Anticommuting sets for the Majorana–Hubbard model on a graph of six sites and eight bonds

The γᵢ are Hermitian, with γᵢγⱼ + γⱼγᵢ = 2δᵢⱼ, and act on 8 states, of both fermion parities. A string is a Hermitian product such as iγ₁γ₂, and squares to 1. Enclose the lowest eigenvalue E₀ of
  (a) H = iγ₁γ₂ + iγ₁γ₃ + iγ₂γ₃ + iγ₂γ₄ + iγ₃γ₅ + 3iγ₃γ₆ + 3iγ₄γ₆ + iγ₅γ₆ + 2γ₂γ₃γ₄γ₆
  (b) H = 3iγ₁γ₂ − iγ₁γ₃ + 3iγ₂γ₃ + iγ₂γ₄ − iγ₃γ₅ + 3iγ₃γ₆ + iγ₄γ₆ + 3iγ₅γ₆ − γ₂γ₃γ₄γ₆

Bounds are rounded outwards (lower ones down, upper ones up). Percentages come from the rounded numbers as printed.

(a) Giving each term its own lowest eigenvalue, E₀ ≥ −14. These terms anticommute:
  iγ₁γ₂ with iγ₁γ₃, iγ₂γ₃, iγ₂γ₄, γ₂γ₃γ₄γ₆
  iγ₁γ₃ with iγ₂γ₃, iγ₃γ₅, iγ₃γ₆, γ₂γ₃γ₄γ₆
  iγ₂γ₃ with iγ₂γ₄, iγ₃γ₅, iγ₃γ₆
  iγ₂γ₄ with iγ₄γ₆
  iγ₃γ₅ with iγ₃γ₆, iγ₅γ₆, γ₂γ₃γ₄γ₆
  iγ₃γ₆ with iγ₄γ₆, iγ₅γ₆
  iγ₄γ₆ with iγ₅γ₆
  iγ₅γ₆ with γ₂γ₃γ₄γ₆
A sum Σ aP of mutually anticommuting strings squares to Σ a², so it is at least −√(Σ a²). Splitting the terms into such groups,
  iγ₁γ₂ + iγ₂γ₃ + iγ₂γ₄ ≥ −√(1 + 1 + 1) = −√3
  iγ₁γ₃ + iγ₃γ₅ + 2γ₂γ₃γ₄γ₆ ≥ −√(1 + 1 + 4) = −√6
  3iγ₃γ₆ + 3iγ₄γ₆ + iγ₅γ₆ ≥ −√(9 + 9 + 1) = −√19
and E₀ ≥ −√3 − √6 − √19 ≥ −8.5405.

Putting a = ⟨P⟩ gives Σ⟨P⟩² ≤ 1 on any such set. These inequalities can be added with weights, even where the sets overlap. The weighted sets
  1 × {iγ₁γ₂, iγ₂γ₃, iγ₂γ₄}
  4 × {iγ₁γ₃, iγ₂γ₃, iγ₃γ₅, iγ₃γ₆}
  3 × {iγ₂γ₄, iγ₄γ₆}
  5 × {iγ₁γ₂, iγ₁γ₃, γ₂γ₃γ₄γ₆}
  1 × {iγ₃γ₅, iγ₅γ₆, γ₂γ₃γ₄γ₆}
  8 × {iγ₃γ₆, iγ₄γ₆, iγ₅γ₆}
add up to 6⟨iγ₁γ₂⟩² + 9⟨iγ₁γ₃⟩² + 5⟨iγ₂γ₃⟩² + 4⟨iγ₂γ₄⟩² + 5⟨iγ₃γ₅⟩² + 12⟨iγ₃γ₆⟩² + 11⟨iγ₄γ₆⟩² + 9⟨iγ₅γ₆⟩² + 6⟨γ₂γ₃γ₄γ₆⟩² ≤ 22. By Cauchy–Schwarz, with each squared coupling divided by its coefficient in that sum,
  ⟨H⟩² ≤ 22·(1/6 + 1/9 + 1/5 + 1/4 + 1/5 + 9/12 + 9/11 + 1/9 + 4/6) = 3241/45,
so E₀ ≥ −8.4866.

For an upper bound, start from the state with iγ₁γ₂ = iγ₃γ₅ = iγ₄γ₆ = −1. With c = cos θ and s = sin θ, U = exp(iθG/2) has U†PU = cP + i·sPG if P anticommutes with G. Apply U in turn for
  G = iγ₂γ₅, c₁ = 3/5, s₁ = 4/5
  G = iγ₃γ₄, c₂ = 15/17, s₂ = −8/17
  G = iγ₁γ₅, c₃ = 12/13, s₃ = 5/13
  G = iγ₄γ₅, c₄ = 40/41, s₄ = 9/41
Only products of the fixed strings have nonzero means in the starting state, so ⟨iγ₁γ₂⟩ = −c₁c₃ = −36/65, ⟨iγ₁γ₃⟩ = −c₁c₂s₃ = −45/221, ⟨iγ₂γ₃⟩ = −s₁c₂ = −12/17, ⟨iγ₂γ₄⟩ = −s₁s₂c₄ − c₁s₃s₄ = 2869/9061, ⟨iγ₃γ₅⟩ = −c₁c₂c₃c₄ = −4320/9061, ⟨iγ₃γ₆⟩ = s₂ = −8/17, ⟨iγ₄γ₆⟩ = −c₂c₄ = −600/697, ⟨iγ₅γ₆⟩ = −c₂s₄ = −135/697, ⟨γ₂γ₃γ₄γ₆⟩ = −s₁c₄ − c₁s₂s₃s₄ = −6856/9061. This gives ⟨H⟩ = −36/65 − 45/221 − 12/17 + 2869/9061 − 4320/9061 + 3·(−8/17) + 3·(−600/697) − 135/697 + 2·(−6856/9061) ≤ −7.3247.

Hence −8.4866 ≤ E₀ ≤ −7.3247, a gap of 16% of the trial energy's depth below the spectrum's mean (at 0). Numerically (uncertified) E₀ ≈ −7.3744, so the lower bound has 96% of the slack. In the numerical ground state the sets have Σ⟨P⟩² ≈ 0.89, 0.99, 0.82, 0.93, 0.78, 0.99. Equality in the bound would need, among other things, ⟨iγ₂γ₄⟩ ≈ −0.65, ⟨iγ₃γ₆⟩ ≈ −0.65 and ⟨γ₂γ₃γ₄γ₆⟩ ≈ −0.86, where that state has 0.18, −0.41 and −0.69.

(b) Term by term, E₀ ≥ −17. Grouping the terms,
  3iγ₁γ₂ + 3iγ₂γ₃ + iγ₂γ₄ ≥ −√(9 + 9 + 1) = −√19
  −iγ₁γ₃ − iγ₃γ₅ − γ₂γ₃γ₄γ₆ ≥ −√(1 + 1 + 1) = −√3
  3iγ₃γ₆ + iγ₄γ₆ + 3iγ₅γ₆ ≥ −√(9 + 1 + 9) = −√19
and E₀ ≥ −√3 − 2√19 ≥ −10.4499.

The weighted sets
  1 × {iγ₁γ₂, iγ₁γ₃, iγ₂γ₃}
  4 × {iγ₁γ₂, iγ₂γ₃, iγ₂γ₄}
  2 × {iγ₁γ₃, iγ₂γ₃, iγ₃γ₅, iγ₃γ₆}
  1 × {iγ₁γ₂, iγ₁γ₃, γ₂γ₃γ₄γ₆}
  1 × {iγ₃γ₅, iγ₃γ₆, iγ₅γ₆}
  1 × {iγ₃γ₅, iγ₅γ₆, γ₂γ₃γ₄γ₆}
  4 × {iγ₃γ₆, iγ₄γ₆, iγ₅γ₆}
add up to 6⟨iγ₁γ₂⟩² + 4⟨iγ₁γ₃⟩² + 7⟨iγ₂γ₃⟩² + 4⟨iγ₂γ₄⟩² + 4⟨iγ₃γ₅⟩² + 7⟨iγ₃γ₆⟩² + 4⟨iγ₄γ₆⟩² + 6⟨iγ₅γ₆⟩² + 2⟨γ₂γ₃γ₄γ₆⟩² ≤ 14. By Cauchy–Schwarz,
  ⟨H⟩² ≤ 14·(9/6 + 1/4 + 9/7 + 1/4 + 1/4 + 9/7 + 1/4 + 9/6 + 1/2) = 99,
so E₀ ≥ −3√11 ≥ −9.9499.

For an upper bound, start from the uniform mixture with iγ₁γ₂ = iγ₅γ₆ = −1. Apply U in turn for
  G = iγ₃γ₅, c₁ = 21/29, s₁ = −20/29
  G = iγ₁γ₃, c₂ = 15/17, s₂ = −8/17
  G = iγ₁γ₄, c₃ = 15/17, s₃ = −8/17
  G = iγ₄γ₅, c₄ = 24/25, s₄ = −7/25
Then ⟨iγ₁γ₂⟩ = −c₂c₃ = −225/289, ⟨iγ₁γ₃⟩ = ⟨iγ₃γ₅⟩ = 0, ⟨iγ₂γ₃⟩ = s₂ = −8/17, ⟨iγ₂γ₄⟩ = c₂s₃c₄ = −576/1445, ⟨iγ₃γ₆⟩ = s₁c₂ = −300/493, ⟨iγ₄γ₆⟩ = −s₁s₂s₃c₄ + c₁s₄ = −11763/209525, ⟨iγ₅γ₆⟩ = −c₁c₄ − s₁s₂s₃s₄ = −154616/209525, ⟨γ₂γ₃γ₄γ₆⟩ = s₁s₃c₄ − c₁s₂s₄ = 2664/12325. This gives ⟨H⟩ = 3·(−225/289) + 3·(−8/17) − 576/1445 + 3·(−300/493) − 11763/209525 + 3·(−154616/209525) − 2664/12325 ≤ −8.4576.

Hence −9.9499 ≤ E₀ ≤ −8.4576, a gap of 18% of the trial energy's depth below the spectrum's mean (at 0). Numerically E₀ ≈ −9.0313, so the lower bound has 62% of the slack. In the ground state the sets have Σ⟨P⟩² ≈ 0.86, 0.95, 0.76, 0.71, 0.98, 0.69, 0.93. Equality in the bound would need, among other things, ⟨γ₂γ₃γ₄γ₆⟩ ≈ 0.70, ⟨iγ₂γ₃⟩ ≈ −0.60 and ⟨iγ₄γ₆⟩ ≈ −0.35, where that state has 0.23, −0.44 and −0.18.